The inverse-distance sum at O in PO₂⁻ from density matrices under an energy cap

PO₂⁻ lies in the yz plane, with z pointing from P along the bisector of its two equal bonds. It has P–O = 1.53 Å and ∠OPO = 118°. Ĥ is the Coulomb Hamiltonian of 10 electrons (22 more are frozen) in 8 orbitals: 7a₁² 2b₁² 5b₂² 1a₂² 8a₁² of Hartree–Fock (RHF) in aug-cc-pVDZ, and the 3 virtual combinations closest to the STO-3G space. Its rounded integrals define a finite-basis problem, not the continuum one. Energies are in mEh, with totals counted from E(RHF) = −490.545 Eh. The Fock levels are 7a₁ −340 (70% on O), 2b₁ −315 (67% on O), 5b₂ −238 (99% on O), 1a₂ −227 (100% on O), 8a₁ −161 (52% on O), 3b₁ 395 (68% on P), 9a₁ 708 (62% on P) and 6b₂ 787 (68% on P). Percentages are uncertified weights of orbitals on sets of like atoms and, below, of vectors in excitations i → a of the RHF determinant (only the largest are listed).

ψ is the lowest of 318 ¹A₁ states (in C₂v), and A is the inverse-distance sum at O, Σ1/r over the active electrons, with r measured from the O nucleus, averaged over the 2 such atoms (in a₀⁻¹). Operators are projected on these states. Enclose ⟨A⟩ in ψ by semidefinite programs over the 319 elements of the one- and two-electron density matrices, given the electron number N, the spin S and an upper bound U on the energy. Bounds are rounded outwards. Widths are taken from the printed bounds; other table entries, intermediate steps and diagnostics use unrounded values.

The one-electron matrix of A has the rounded eigenvalues 0.306, 0.312, 0.5, 0.554, 0.585, 0.622, 0.655, 0.658. Filling the unrounded ones from either end with 5 pairs gives A₋ = 4.51 ≤ A ≤ A₊ = 6.15. Shell by shell, RHF gives 2×0.5186 (7a₁) + 2×0.5101 (2b₁) + 2×0.6121 (5b₂) + 2×0.5850 (1a₂) + 2×0.4287 (8a₁) ≈ 5.309. Every state has ⟨O†O⟩ ≥ 0 for O ~ aa (D), a†a† (Q) and a†a (G), and ⟨O†O + OO†⟩ ≥ 0 for aaa (T1) and a†aa (T2). For O ~ a†a that keep its spin and spatial symmetry, the eigenstate ψ also obeys 5 Brillouin equations ⟨[Ĥ, O]⟩ = 0 (B) and, being the lowest, stability, ⟨[O†, [Ĥ, O]]⟩ ≥ 0 (St). So ⟨A⟩ lies between the extremes of A over all density matrices that pass these tests and have ⟨Ĥ⟩ ≤ U; no gap is needed. With U = −48.66, from full CI, verified dual solutions give these intervals, whose widths are in units of 0.0276, the distance from RHF's 5.3089 to the uncertified true 5.2813:
conditions | largest block | seconds | energy ≥ | ⟨A⟩ | width
D and occupations ≤ 2 | 13 | 0.093 | −6435 | [4.57, A₊] | 57
DQ | 13 | 0.13 | −296 | [4.77, 5.50] | 26
DQG | 18 | 0.29 | −53.8 | [5.22, 5.33] | 4.0
DQG + B | 18 | 0.27 | −53.8 | [5.263, 5.294] | 1.1
DQG + T1 + T2 | 132 | 5.9 | −48.91 | [5.270, 5.293] | 0.83
DQG + T1 + T2 + B | 132 | 6.2 | −48.91 | [5.2779, 5.2844] | 0.24

B removes 72% of the DQG width. It cannot raise the energy bound, since the relaxed set is closed under orbital rotations. T1 and T2 take the distance from that bound to U from 5.14 to 0.25, for which a square-root law predicts a width of 0.11×√(0.25/5.14) ≈ 0.024; it is 0.023. Keeping occupations between 0 and 2, DQG + B gives [5.261, 5.296] without D, [5.241, 5.303] without Q and [4.87, 5.35] without G.

On states of this N and S, with the squares O†O sorted by O's spin, the DQG certificates read, with rounded multipliers, A − 5.22 ⪰ 0.00486(U − Ĥ) + squares, whose mean in ψ includes 67% from singlet G, 13% from singlet Q and 11% from triplet G; and 5.33 − A ⪰ 0.00498(U − Ĥ) + squares, whose mean in ψ includes 62% from singlet G, 16% from singlet Q and 12% from triplet G. DQG's extreme one-electron density matrices (uncertified) differ most in:
element | of A | at the minimum | in ψ | at the maximum
2b₁–3b₁ | 0.17 | −0.192 | −0.086 | 0.012
7a₁–9a₁ | 0.11 | −0.051 | −0.015 | 0.022
8a₁–9a₁ | 0.07 | 0.042 | 0.068 | 0.098
3b₁ | 0.458 | 0.087 | 0.056 | 0.051
The minimum has |⟨[Ĥ, O]⟩| = 130 for the rotation of 2b₁ into 3b₁, and a violated doublet T2 condition, led by a†(9a₁) a(6b₂) a(3b₁). The maximum has |⟨[Ĥ, O]⟩| = 130 for the rotation of 2b₁ into 3b₁, and a violated doublet T2 condition, led by a†(9a₁) a(6b₂) a(8a₁).

Looser caps give these intervals, beside the extremes over genuine states under the same cap:
cap U | all ¹A₁ states (uncertified) | DQG | DQG + B | DQG + B + St
none | – | [4.51, A₊] | [4.69, 5.94] | [4.92, 5.65]
0 (RHF) | [5.13, 5.44] | [5.12, 5.45] | [5.22, 5.33] | [5.22, 5.33]
−44.9 (CISD) | [5.238, 5.325] | [5.21, 5.35] | [5.258, 5.299] | [5.258, 5.299]
−48.66 (full CI) | [5.2795, 5.2830] | [5.22, 5.33] | [5.263, 5.294] | [5.263, 5.294]

Under the RHF and CISD caps, DQG + B gives a narrower interval than perfect knowledge of which density matrices belong to states would. With no cap, B and St leave 45% of DQG's interval, and B alone 76%. The RHF value, 5.30894, is first excluded by DQG + B, and DQG + T1 + T2 + B proves that correlation in this space lowers ⟨A⟩ by 0.0245 to 0.0311 a₀⁻¹.